A ground-state bootstrap for the XXZ chain with three-spin hopping

Each site n ∈ ℤ has a spin ½, with Pauli matrices Xₙ, Yₙ, Zₙ, and

H = Σₙ [XₙXₙ₊₁ + YₙYₙ₊₁ + 0.5 (XₙZₙ₊₁Xₙ₊₂ + YₙZₙ₊₁Yₙ₊₂) + 0.25 ZₙZₙ₊₁].

Without a trial state, bound ⟨XₙZₙ₊₁Xₙ₊₂⟩ and the energy per site, e, in every translation-invariant ground state.

Bounds are rounded outwards (lower ones down, upper ones up). Widths and percentages come from the printed bounds.

A ground state is stationary and no local operator A can lower its energy, so ⟨[H, A]⟩ = 0 and ⟨A†[H, A]⟩ ≥ 0. Here

[H, Xₙ] = 2i(−Yₙ₋₁Zₙ + 0.25Zₙ₋₁Yₙ + 0.25YₙZₙ₊₁ − ZₙYₙ₊₁ − 0.5Yₙ₋₂Zₙ₋₁Zₙ + 0.5Xₙ₋₁YₙXₙ₊₁ + 0.5Yₙ₋₁YₙYₙ₊₁ − 0.5ZₙZₙ₊₁Yₙ₊₂),
[H, Yₙ] = 2i(Xₙ₋₁Zₙ − 0.25Zₙ₋₁Xₙ − 0.25XₙZₙ₊₁ + ZₙXₙ₊₁ + 0.5Xₙ₋₂Zₙ₋₁Zₙ − 0.5Xₙ₋₁XₙXₙ₊₁ − 0.5Yₙ₋₁XₙYₙ₊₁ + 0.5ZₙZₙ₊₁Xₙ₊₂),
[H, Zₙ] = 2i(−Xₙ₋₁Yₙ + Yₙ₋₁Xₙ + XₙYₙ₊₁ − YₙXₙ₊₁ − 0.5Xₙ₋₂Zₙ₋₁Yₙ + 0.5Yₙ₋₂Zₙ₋₁Xₙ + 0.5XₙZₙ₊₁Yₙ₊₂ − 0.5YₙZₙ₊₁Xₙ₊₂).

A semidefinite program over locally translation-invariant density matrices on four spins gives only ⟨XₙZₙ₊₁Xₙ₊₂⟩ ≤ 1. Each line adds one equation, or the real part of one inequality, rescaled and with its strings translated to the origin. It was picked for its gain and brevity, from up to 12 violated ones tried at that step. Its value at the previous optimum and the program's new bound follow. Any last steps that gained almost nothing are left out.
- A = 2Y₂ − iX₁Z₂: ⟨20X₁X₂ + 2Y₁Y₂ + 5Z₁Z₂ + 8X₁X₃ + 13X₁Z₂X₃ + 7Y₁Z₂Y₃ + 4Z₁Y₂Y₃ + 4X₁Z₃X₄⟩ ≤ −8 (was 13.00), and now ⟨XₙZₙ₊₁Xₙ₊₂⟩ ≤ 0.647.
- A = Y₁X₂: ⟨2X₁X₂ − 2Y₁Y₂ − 4X₁Z₂X₃ − Y₁Y₂Z₃ + 4Y₁Z₂Y₃ + Z₁X₂X₃ − 2X₁Z₂Z₃X₄ + 2Y₁Z₂Z₃Y₄⟩ = 0 (was −5.66), and now ⟨XₙZₙ₊₁Xₙ₊₂⟩ ≤ 0.394.

Starting afresh from e ≤ 1.509:
- A = Z₁ + 2iY₁X₂: ⟨10X₁X₂ + 10Y₁Y₂ − 2Z₁Z₂ + 4X₁X₃ + 5X₁Z₂X₃ + 5Y₁Z₂Y₃ + 2Z₁Y₂Y₃ + 2X₁Z₂X₄⟩ ≤ −4 (was 19.24), and now e ≤ 0.228.
- A = Y₁Z₂ − Z₁Y₂: ⟨8X₁X₂ + 9Y₁Y₂ + 6Z₁Z₂ − 8X₁X₃ + 6X₁Z₂X₃ + 2Y₁Z₂Y₃ − 2X₁Z₂X₄ − 2X₁Z₃X₄⟩ ≤ 0 (was 10.18), and now e ≤ −0.022.
- A = X₁ + iZ₁Y₂: ⟨3X₁X₂ + 8Y₁Y₂ + 2Z₁Z₂ + 4Y₁Y₃ + 2X₁X₂Z₃ + 4X₁Z₂X₃ + 4Y₁Z₂Y₃ + 2Y₁Z₂Y₄⟩ ≤ −4 (was 0.73), and now e ≤ −0.144.
The short conditions tried left ⟨XₙZₙ₊₁Xₙ₊₂⟩ ≥ −1 almost or wholly unchanged.

The state may be averaged over complex conjugation and over the Pauli strings that commute with H, which settles many equations. With the remaining ones that fit the window (for single strings A within it), and the inequalities of all A on k adjacent spins, the bounds are as follows. Widths are those of e, relative to the estimate |e| ≈ 1.48354 from the trial state below.

spins | k | equations | ⟨XₙZₙ₊₁Xₙ₊₂⟩ | e | width / |e| | time
3 | 1 | 0 | −1 to 0.863 | −2.084 to 0.149 | 151% | 0.07 s
4 | 2 | 2 | −0.942 to 0.276 | −1.641 to −0.657 | 66% | 0.09 s
5 | 3 | 10 | −0.507 to 0.085 | −1.640 to −1.015 | 42% | 0.5 s
6 | 3 | 44 | −0.373 to 0.034 | −1.5618 to −1.142 | 28% | 5 s

A matrix-product state of bond dimension 32 has ⟨XₙZₙ₊₁Xₙ₊₂⟩ = −0.1851 and proves e ≤ −1.48354. On six spins:

conditions | ⟨XₙZₙ₊₁Xₙ₊₂⟩
equations only | −0.798 to 0.767
equations, k = 1 | −0.798 to 0.425
equations, k = 2 | −0.647 to 0.131
equations, k = 3 | −0.373 to 0.034
e ≤ −1.48354 only | −0.531 to 0.063
equations, k = 3, e ≤ −1.48354 | −0.364 to −0.039

The interval from commutators, of width 0.407, is 1.5 times narrower than the one from the trial energy, of width 0.594. On six spins positivity alone gives e ≥ −1.5628, and commutators raise that to −1.5618, closing about 1% of its gap to −1.48354. Without a trial state, the best bounds are −0.373 ≤ ⟨XₙZₙ₊₁Xₙ₊₂⟩ ≤ 0.034 and −1.5618 ≤ e ≤ −1.142. They come from the first table's row for six spins. The programs' certificates are not printed.